Checking a proposed bound for the cluster model in a field on an open chain of three sites

Each site has a spin ½ with Pauli matrices X, Y, Z, and a string is a product of these. A bound on the lowest eigenvalue E₀ is claimed by adding the numbered lines. Is the proof sound, and is the claim true?
  (a) H = −X₁Z₂ − Z₁X₂Z₃ − Z₂X₃ − 2Y₁ − 2Y₂ − 2Y₃
    (1) −2Y₁ − X₁Z₂ − 2Y₂ ≥ −3, as these anticommute
    (2) −Z₂X₃ ≥ −1
    (3) −Z₁X₂Z₃ − 2Y₃ ≥ −√5, as these anticommute
    Claim: E₀ ≥ −4 − √5
  (b) H = −X₁Z₂ − Z₁X₂Z₃ − Z₂X₃ − Y₁ − Y₂ − Y₃
    (1) −Y₁ − X₁Z₂ ≥ −√2, as these anticommute
    (2) −Y₂ − Z₂X₃ ≥ −1, as when one string is ±1 the rest have mean 0
    (3) −Z₁X₂Z₃ − Y₃ ≥ −1, as when one string is ±1 the rest have mean 0
    Claim: E₀ ≥ −2 − √2
  (c) H = −3X₁Z₂ − Z₁X₂Z₃ − 3Z₂X₃ − Y₁ − Y₂ − Y₃
    (1) −Y₁ − 3X₁Z₂ ≥ −3, as when one string is ±1 the rest have mean 0
    (2) −Y₂ − 3Z₂X₃ ≥ −3, as when one string is ±1 the rest have mean 0
    (3) −Z₁X₂Z₃ − Y₃ ≥ −1, as when one string is ±1 the rest have mean 0
    Claim: E₀ ≥ −7
  (d) H = −X₁Z₂ − Z₁X₂Z₃ − Z₂X₃ − 2Y₁ − 3Y₂ − 3Y₃
    (1) −2Y₁ − X₁Z₂ ≥ −√5, as these anticommute
    (2) −3Y₂ − Z₂X₃ − 3Y₃ ≥ −√19, as these anticommute
    (3) −Z₁X₂Z₃ ≥ −1
    Claim: E₀ ≥ −1 − √5 − √19

Proved bounds are rounded outwards (lower ones down, upper ones up). Percentages come from the rounded numbers as printed.

(a) Line by line:
(1) Y₁ and Y₂ commute, and leave the cross term 2(−2Y₁)(−2Y₂) = 8Y₁Y₂. The square is 9 + 8Y₁Y₂, so the minimum is −√17, not −3.
(2) (−Z₂X₃)² = 1, so the minimum is −1.
(3) (−Z₁X₂Z₃ − 2Y₃)² = 5, so the minimum is −√5.
The left sides add up to H. With line (1) corrected, the argument proves only E₀ ≥ −√17 − 1 − √5 = −1 − √5 − √17 ≥ −7.3592, against the claimed −4 − √5 ≈ −6.2361.

For an upper bound, take the state (unnormalized, with Z = 1 on ↑):
  5|↑↑↑⟩ + (2 + 4i)|↑↑↓⟩ + (3 + 4i)|↑↓↑⟩ + (−5 + i)|↑↓↓⟩ + (2 + 4i)|↓↑↑⟩ + (−3 + 2i)|↓↑↓⟩ + (−5 + i)|↓↓↑⟩ − 4i|↓↓↓⟩ on sites 1, 2 and 3, with ⟨Y₁⟩ = ⟨Y₃⟩ = 158/171, ⟨Y₂⟩ = 8/9, ⟨X₁Z₂⟩ = ⟨Z₂X₃⟩ = 6/19, ⟨Z₁X₂Z₃⟩ = 2/9
This gives ⟨H⟩ = −6/19 − 2/9 − 6/19 − 2·(158/171) − 2·(8/9) − 2·(158/171) = −1082/171 ≤ −6.3274. That is below the claimed bound, so the claim is false.

Hence −7.3592 ≤ E₀ ≤ −6.3274, a gap of 16% of the trial energy's depth below the spectrum's mean (at 0). Numerically (uncertified) E₀ ≈ −6.3526, so the lower bound has 98% of the slack.

(b) Line by line:
(1) (−Y₁ − X₁Z₂)² = 2, so the minimum is −√2.
(2) (−Y₂ − Z₂X₃)² = 2, so the minimum is −√2, not −1. It is reached where no one string is ±1.
(3) (−Z₁X₂Z₃ − Y₃)² = 2, so the minimum is −√2, not −1. It is reached where no one string is ±1.
The left sides add up to H. With lines (2) and (3) corrected, the argument proves only E₀ ≥ −√2 − √2 − √2 = −3√2 ≥ −4.2427, against the claimed −2 − √2 ≈ −3.4142.

For an upper bound, take the state:
  7|↑↑↑⟩ + (4 + 4i)|↑↑↓⟩ + (5 + 5i)|↑↓↑⟩ − 6|↑↓↓⟩ + (4 + 4i)|↓↑↑⟩ + 3i|↓↑↓⟩ − 6|↓↓↑⟩ + (2 − 2i)|↓↓↓⟩ on sites 1, 2 and 3, with ⟨Y₁⟩ = ⟨Y₃⟩ = ⟨X₁Z₂⟩ = ⟨Z₂X₃⟩ = 41/63, ⟨Y₂⟩ = ⟨Z₁X₂Z₃⟩ = 11/18
This gives ⟨H⟩ = −41/63 − 11/18 − 41/63 − 41/63 − 11/18 − 41/63 = −241/63 ≤ −3.8253. That is below the claimed bound, so the claim is false.

Hence −4.2427 ≤ E₀ ≤ −3.8253, a gap of 11% of the trial energy's depth below the spectrum's mean (at 0). Numerically E₀ ≈ −3.8315, so the lower bound has 99% of the slack.

(c) Line by line:
(1) (−Y₁ − 3X₁Z₂)² = 10, so the minimum is −√10, not −3. It is reached where no one string is ±1.
(2) (−Y₂ − 3Z₂X₃)² = 10, so the minimum is −√10, not −3. It is reached where no one string is ±1.
(3) (−Z₁X₂Z₃ − Y₃)² = 2, so the minimum is −√2, not −1. It is reached where no one string is ±1.
The left sides add up to H. With lines (1), (2) and (3) corrected, the argument proves only E₀ ≥ −√10 − √10 − √2 = −√2 − 2√10 ≥ −7.7388, against the claimed −7.

For an upper bound, take the state:
  6|↑↑↑⟩ + (5 + 2i)|↑↑↓⟩ + (5 + 3i)|↑↓↑⟩ + (−6 − i)|↑↓↓⟩ + (5 + 2i)|↓↑↑⟩ + (4 + 2i)|↓↑↓⟩ + (−6 − i)|↓↓↑⟩ + 5|↓↓↓⟩ on sites 1, 2 and 3, with ⟨Y₁⟩ = ⟨Y₃⟩ = 64/247, ⟨Y₂⟩ = 44/247, ⟨X₁Z₂⟩ = ⟨Z₂X₃⟩ = 18/19, ⟨Z₁X₂Z₃⟩ = 12/13
This gives ⟨H⟩ = −3·(18/19) − 12/13 − 3·(18/19) − 64/247 − 44/247 − 64/247 = −1804/247 ≤ −7.3036. That is below the claimed bound, so the claim is false.

Hence −7.7388 ≤ E₀ ≤ −7.3036, a gap of 6.0% of the trial energy's depth below the spectrum's mean (at 0). Numerically E₀ ≈ −7.3305, so the lower bound has 94% of the slack.

(d) Line by line:
(1) (−2Y₁ − X₁Z₂)² = 5, so the minimum is −√5.
(2) Y₂ and Y₃ commute, and leave the cross term 2(−3Y₂)(−3Y₃) = 18Y₂Y₃. The square is 19 + 18Y₂Y₃, so the minimum is −√37, not −√19.
(3) (−Z₁X₂Z₃)² = 1, so the minimum is −1.
The left sides add up to H. With line (2) corrected, the argument proves only E₀ ≥ −√5 − √37 − 1 = −1 − √5 − √37 ≥ −9.3189, against the claimed −1 − √5 − √19 ≈ −7.5950.

For an upper bound, take the state:
  7|↑↑↑⟩ + (2 + 6i)|↑↑↓⟩ + (3 + 6i)|↑↓↑⟩ + (−7 + i)|↑↓↓⟩ + (2 + 6i)|↓↑↑⟩ + (−6 + 2i)|↓↑↓⟩ + (−7 + i)|↓↓↑⟩ − 6i|↓↓↓⟩ on sites 1, 2 and 3, with ⟨Y₁⟩ = ⟨Y₃⟩ = 169/175, ⟨Y₂⟩ = 166/175, ⟨X₁Z₂⟩ = ⟨Z₂X₃⟩ = 1/5, ⟨Z₁X₂Z₃⟩ = 1/7
This gives ⟨H⟩ = −1/5 − 1/7 − 1/5 − 2·(169/175) − 3·(166/175) − 3·(169/175) = −1438/175 ≤ −8.2171. That is below the claimed bound, so the claim is false.

Hence −9.3189 ≤ E₀ ≤ −8.2171, a gap of 13% of the trial energy's depth below the spectrum's mean (at 0). Numerically E₀ ≈ −8.2544, so the lower bound has 97% of the slack.